Is there a gap in a weighted Fredkin chain?

Each site of an infinite chain has the states |u⟩, |d⟩, and H = Σhᵢ, where hᵢ acts on 3 consecutive sites as P₁ + 2P₂ + P₃, with orthogonal projectors on
P₁: |udu⟩ − 3|uud⟩
P₂: 2|dud⟩ − |udd⟩
P₃: |uuu⟩
Bound Δ, the infimum of the positive spectrum over all finite defects and domain walls between zero-energy states.

All bounds are rounded outwards (lower ones down, upper ones up). The percentage width comes from the printed bounds, as does the percentage after “at least”, which is rounded down.

The moves conserve the count N(d). Up to period 3, the repeating pattern on which no term acts is d.

Upper bounds. H maps a finite defect in such patterns only to other shapes and positions of it, and any positive level among these is at least Δ (z is the Bloch phase per step, tried at ±1). A search of hundreds of defects for low levels gave this example:
- …ddd u ddd… only hops, in steps of 1. On it 5H = 10 − 4z − 4z⁻¹. At z = 1 this is 2/5.

On 4 sites, h₁+h₂ splits the strings on which it acts into connected classes:
uuuu: 2
uuud uudu uduu: [[19,−3,0], [−3,10,−3], [0,−3,1]]/10, characteristic polynomial (x − 1)(100x² − 200x + 1), eigenvalues (10 − 3√11)/10, 1, (10 + 3√11)/10
uudd udud: [[13,−11], [−11,17]]/10, characteristic polynomial x² − 3x + 1, eigenvalues (3 − √5)/2, (3 + √5)/2
uddu duud dudu: [[4,0,−8], [0,9,−3], [−8,−3,17]]/10, characteristic polynomial x(25x² − 75x + 46), eigenvalues 0, (15 − √41)/10, (15 + √41)/10
uddd dudd ddud: [[2,−4,0], [−4,10,−4], [0,−4,8]]/5, eigenvalues 0, 6/5, 14/5
duuu: 1

On 5 sites, h₁+h₂+h₃ has these lowest classes:
uuuud uuudu uuduu uduuu: [[29,−3,0,0], [−3,20,−3,0], [0,−3,10,−3], [0,0,−3,11]]/10, characteristic polynomial (x − 2)(50x³ − 250x² + 346x − 137), eigenvalues 0.702, 1.30, 2, 2.99
uuudd uudud uuddu uduud ududu: [[23,−11,0,0,0], [−11,26,0,−3,0], [0,0,13,0,−11], [0,−3,0,10,−3], [0,0,−11,−3,18]]/10, eigenvalues 0.360, 0.925, 1.42, 2.71, …
uuddd ududd uddud duudd dudud: [[13,−11,0,0,0], [−11,21,−8,0,0], [0,−8,20,0,−8], [0,0,0,13,−11], [0,0,−8,−11,33]]/10, characteristic polynomial 625x⁵ − 6250x⁴ + 21850x³ − 31975x² + 18756x − 3460, eigenvalues 0.340, 0.755, 1.69, 3.11, …
udduu duuud duudu duduu: [[4,0,0,−8], [0,19,−3,0], [0,−3,10,−3], [−8,0,−3,17]]/10, characteristic polynomial 500x⁴ − 2500x³ + 3925x² − 1855x + 2, eigenvalues 0.00108, 0.871, 1.96, 2.17
udddu duddu dduud ddudu: [[4,−8,0,0], [−8,20,0,−8], [0,0,9,−3], [0,−8,−3,17]]/10, characteristic polynomial x(25x³ − 125x² + 180x − 76), eigenvalues 0, 0.773, 1.38, 2.84

A short certificate, checked exactly, is M = 0.18{h₁,h₂} + 0.63{h₂,h₃} + 0.19{h₃,h₄} + 0.53{h₁,h₃} + 0.47{h₂,h₄} + {h₁,h₄} + ΣᵢΣ_P aᵢ(P) g(P) Pᵢ ≥ 0, where h = Σg(P) P:
projector | g | a₁, a₂, a₃, a₄ | g − Σa
P₁ | 1 | 0.07, 0.3, 0.22, 0.07 | 0.34
P₂ | 2 | 0.1, 0.67, 0.75, 0.14 | 0.34
P₃ | 1 | 0.01, −0.65, 1.2, 0.1 | 0.34
The anticommutators have total weight 1 at each distance up to 3, as in H², and farther terms commute and have products ≥ 0. So the translates of M add up to at most H² − 0.34H, and Δ ≥ 0.34.

Lower bounds. Let εₘ be the least nonzero level of m consecutive terms with open ends. Terms more than 2 apart commute, so their products are ≥ 0, and ‖h‖ ≤ 2. Squaring the block and adding its translates, as Knabe did, then gives Δ ≥ (mεₘ − 2² × 2)/(m − 2), which no length below makes positive. More flexibly, a semidefinite program makes Σᵢⱼhᵢhⱼ/(m − |i − j|) − γΣhᵢ/m + Y⊗1 − 1⊗Y ≥ 0 on the block, where Y acts on the excited states of m − 1 terms, within each class of strings that they connect. Over all translates Y cancels and only distant products are missing, so H² ≥ γH and Δ ≥ γ.
m | largest matrix | εₘ ≥ | in the class of | unknowns in Y | γ | seconds
3 | 5 | 0.00108 | udduu | 17 | 0.260 | 0.07
4 | 9 | 0.000260 | uddduu | 65 | 0.399999 | 0.1
5 | 14 | 0.00006 | udddduu | – | not run | 0.03
6 | 28 | 0.00001 | uddddduu | – | not run | 0.04
7 | 48 | 0.000004 | udddddduu | – | not run | 0.06
8 | 90 | 0.000001 | uddddddduu | – | not run | 0.1
9 | 165 | 0.0000002 | udddddddduu | – | not run | 0.2

What mattered at m = 4. Each version of that inequality is limited by a worst block state (uncertified), whose products at distance 0, 1, … add up to about the best γ, in units of its energy. With Y = 0 it has <1, 1, 50, 49% of its energy on successive terms, whereas Y forces equal shares.
version | % of its energy in the leading parts of h | products by distance | γ
Y = 0 | P₁: 55, P₃: 44, P₂: 1 | 1.006, −1.340, ≈0, ≈0 | none
no products beyond distance 2 | P₁: 55, P₂: 45 | 1.453, −0.635, −0.525 | 0.292
full | P₂: 100 | 2.000, −1.600, ≈0, ≈0 | 0.399999

So 0.399999 ≤ Δ ≤ 2/5, a width of under 0.001% of the upper bound. The level ε₉ ≤ 0.0000003, with ≈0, ≈0, ≈0, ≈0, ≈0, <1, <1, 50, 50% of its energy on successive terms, lies at least 99% below Δ: the ends put it inside the bulk gap.